Ising model on the three-layer fcc(111) film, with J₁, J₁′, J₁″, Y and h

The infinite three-layer fcc(111) film consists of the integer points (x, y, z) with x − y ≡ z mod 3 and z = 0, 2 (type A) or 1 (type B), with metric R² = x² + xy + y² + 2z². Each site has a spin σ = ±1, and H = Σ J σᵢσⱼ + Σ Y σᵢσⱼσₖσₗ − Σ h σᵢ, counting each pair once, with couplings labelled by symmetry class. Y acts on every image of the regular tetrahedron (2,−1,0), (0,0,0), (1,1,0), (1,0,1) (2/3 per site).

class | R² | example | pairs per site
1 | 3 | (0,0,0) to (1,1,0), A–A | 2
1′ | 3 | (0,0,0) to (1,0,1), A–B | 2
1″ | 3 | (1,0,1) to (0,2,1), B–B | 1

Bound the ground-state energy per site, E₀, for (J₁, J₁′, J₁″, Y, h) = (4, 4, −1, −1, 4), (−3, 1, 1, 2, 7) and (−4, 1, 4, 1, 10).

With spatial averages M = ⟨σ⟩, C = ⟨σᵢσⱼ⟩ and U = ⟨σᵢσⱼσₖσₗ⟩, the energy per site is E = 2J₁C₁ + 2J₁′C₁′ + J₁″C₁″ + (2/3)YU − (2/3)hM_A − (1/3)hM_B. An inequality that holds in every state of a small cluster can be averaged over all the cluster's symmetry images. That makes it a linear constraint on these moments in any configuration, periodic or not. Below, a, b, c, … are the values on a cluster's sites, in order, and brackets give the classes of their pairs. Each step adds a constraint that the last optimum violates, and minimizes E again. The steps were picked from a wider search, with the final certificate known.

For (4, 4, −1, −1, 4), E = −(8/3)M_A − (4/3)M_B + 8C₁ + 8C₁′ − C₁″ − (2/3)U. Term by term, E ≥ −65/3 at the moments (M_A, M_B, C₁, C₁′, C₁″, U) = (1, 1, −1, −1, 1, 1).
On the pair a (0,0,0), b (1,1,0) [types AA; in class 1], L₁ = ⟨(1−a)(1−b)⟩ = 1 − 2M_A + C₁ ≥ 0. It was −2 at the last optimum; now linear programming gives E ≥ −19 at (0, 1, −1, −1, 1, 1).
On (0,0,0), (1,0,1) [types AB; in class 1′], L₂ = ⟨(1−a)(1−b)⟩ = 1 − M_A − M_B + C₁′ ≥ 0. It was −1; now E ≥ −53/3 at (0, 0, −1, −1, 1, 1).
On the equilateral triangle a (0,0,0), b (1,1,0), c (1,0,1) [types AAB; ab in class 1; ac, bc in 1′], ⟨(a+b+c)²⟩ = 3 + 2C₁ + 4C₁′ ≥ 1, as the sum is odd, so L₃ = 1 + C₁ + 2C₁′ ≥ 0. It was −2; now E ≥ −11 at (0, 1, −1, 0, 1, 1).
On (2,−1,0), (0,0,0), (1,1,0) [types AAA; all pairs in class 1], (a+b+c)² ≥ 1 gives L₄ = 1 + 3C₁ ≥ 0. It was −2; now E ≥ −25/3 at (1/3, 1/3, −1/3, −1/3, 1, 1).
On the regular tetrahedron a (2,−1,0), b (0,0,0), c (1,1,0), d (1,0,1) [types AAAB; ab, ac, bc in 1; ad, bd, cd in 1′], ⟨(a+b+c+d−1)²⟩ = 5 − 6M_A − 2M_B + 6C₁ + 6C₁′ ≥ 1, so L₅ = 2 − 3M_A − M_B + 3C₁ + 3C₁′ ≥ 0. It was −4/3; now E ≥ −67/9 at (−1/3, 1, −1/3, −1/3, 1, 1).
The certificate is E + 67/9 = (8/3)L₃ + (8/9)L₄ + (8/9)L₅ + (4/9)(1 − M_B) + (1 − C₁″) + (2/3)(1 − U), in which no term is negative. From above, a search of periodic cells suggests σ = −1 only where 3x + z ≡ 0, 2, 5, 6 mod 9 (9-site cell). Per cell 12 of 18, 12 of 18 and 0 of 9 pairs are antiparallel, which matches the optimum, so E₀ = −67/9.
Relative to the ordering energy (a uniformly random configuration’s energy minus this one’s), 67/9, the gap went 191%, 155%, 137%, 48%, 12%, 0, and dropping one constraint reopens it to 48% (L₃), 24% (L₄) or 12% (L₅). For general couplings the multipliers are (3J₁′ − h)/3 on L₃, (6J₁ − 3J₁′ − h)/9 on L₄, 2h/9 on L₅, h/9 on (1 − M_B), −J₁″ on (1 − C₁″) and −2Y/3 on (1 − U). Varying h alone, the proof holds for 0 ≤ h ≤ 12.

For (−3, 1, 1, 2, 7), E = −(14/3)M_A − (7/3)M_B − 6C₁ + 2C₁′ + C₁″ + (4/3)U. With L₁ to L₅, E ≥ −40/3 at (1, 1, 1, 1, −1, −1).
On (1,0,1), (0,2,1) [types BB; in class 1″], L₆ = ⟨(1−a)(1−b)⟩ = 1 − 2M_B + C₁″ ≥ 0. It was −2; now E ≥ −13 at (1, 0, 1, 0, −1, −1).
On (1,0,1), (2,1,1), (0,2,1) [types BBB; all pairs in class 1″], (a+b+c)² ≥ 1 gives L₇ = 1 + 3C₁″ ≥ 0. It was −2; now E ≥ −112/9 at (1, 1/3, 1, 1/3, −1/3, −1).
On the regular tetrahedron a (2,−1,0), b (0,0,0), c (1,1,0), d (1,0,1) [types AAAB], add these lines, whose means follow the arrows:
  −(ab + ac + bc) → −3C₁
  −(ad + bd + cd) → −3C₁′
  3abcd → 3U
Over 2⁴ states the least sum is −3, so L₈ = 1 − C₁ − C₁′ + U ≥ 0. It was −4/3; now E ≥ −12 at (1, −1, 1, −1, −1/3, −1).
On the sites of L₆, L₉ = ⟨(1+a)(1+b)⟩ = 1 + 2M_B + C₁″ ≥ 0. It was −4/3; now E ≥ −34/3 at (1, −1/3, 1, −1/3, −1/3, −1/3).
The certificate is E + 34/3 = (10/3)L₂ + (1/6)L₇ + (4/3)L₈ + (1/2)L₉ + (4/3)(1 − M_A) + (14/3)(1 − C₁). Take σ = −1 only where 3x + z ≡ 1, 4 mod 9 (9-site cell). Per cell 0 of 18, 12 of 18 and 6 of 9 pairs are antiparallel, which matches the optimum, so E₀ = −34/3.
Relative to the ordering energy, 34/3, the gap went 18%, 15%, 9.8%, 5.9%, 0, and dropping one constraint reopens it to 20% (L₂), 2.9% (L₇), 9.8% (L₈) or 5.9% (L₉). The simpler choice of σ = +1 on type A and σ = −1 on type B has moments (1, −1, 1, −1, 1, −1), so the certificate's nonzero term is L₇ = 4, and it lies (1/6)·4 = 2/3 above the lower bound.

For (−4, 1, 4, 1, 10), E = −(20/3)M_A − (10/3)M_B − 8C₁ + 2C₁′ + 4C₁″ + (2/3)U. With L₁ to L₉, E ≥ −146/9 at (1, 1/3, 1, 1/3, −1/3, 1/3).
The certificate is E + 146/9 = (8/3)L₂ + (1/3)L₆ + (11/9)L₇ + (2/3)L₈ + 4(1 − M_A) + (22/3)(1 − C₁). Take σ = −1 only where 3x + z ≡ 1 mod 9 (9-site cell). Per cell 0 of 18, 6 of 18 and 6 of 9 pairs are antiparallel, which matches the optimum, so E₀ = −146/9.
Relative to the ordering energy, 146/9, dropping one constraint reopens the gap to 15% (L₂), 2.7% (L₆), 15% (L₇) or 5.5% (L₈). For general couplings the multipliers are (6J₁′ + 2Y)/3 on L₂, (h − 6J₁′ − 2Y)/6 on L₆, (6J₁′ + 6J₁″ + 2Y − h)/18 on L₇, 2Y/3 on L₈, (2h − 6J₁′ − 2Y)/3 on (1 − M_A) and (−6J₁ − 2Y)/3 on (1 − C₁). Varying Y alone, the proof holds for 0 ≤ Y ≤ 2. Above 2 the structure is beaten by σ = −1 only where 3x + z ≡ 1, 4 mod 9 (9-site cell), with moments (1, −1/3, 1, −1/3, −1/3, −1/3).

The searches whose results were kept took 0.4 s.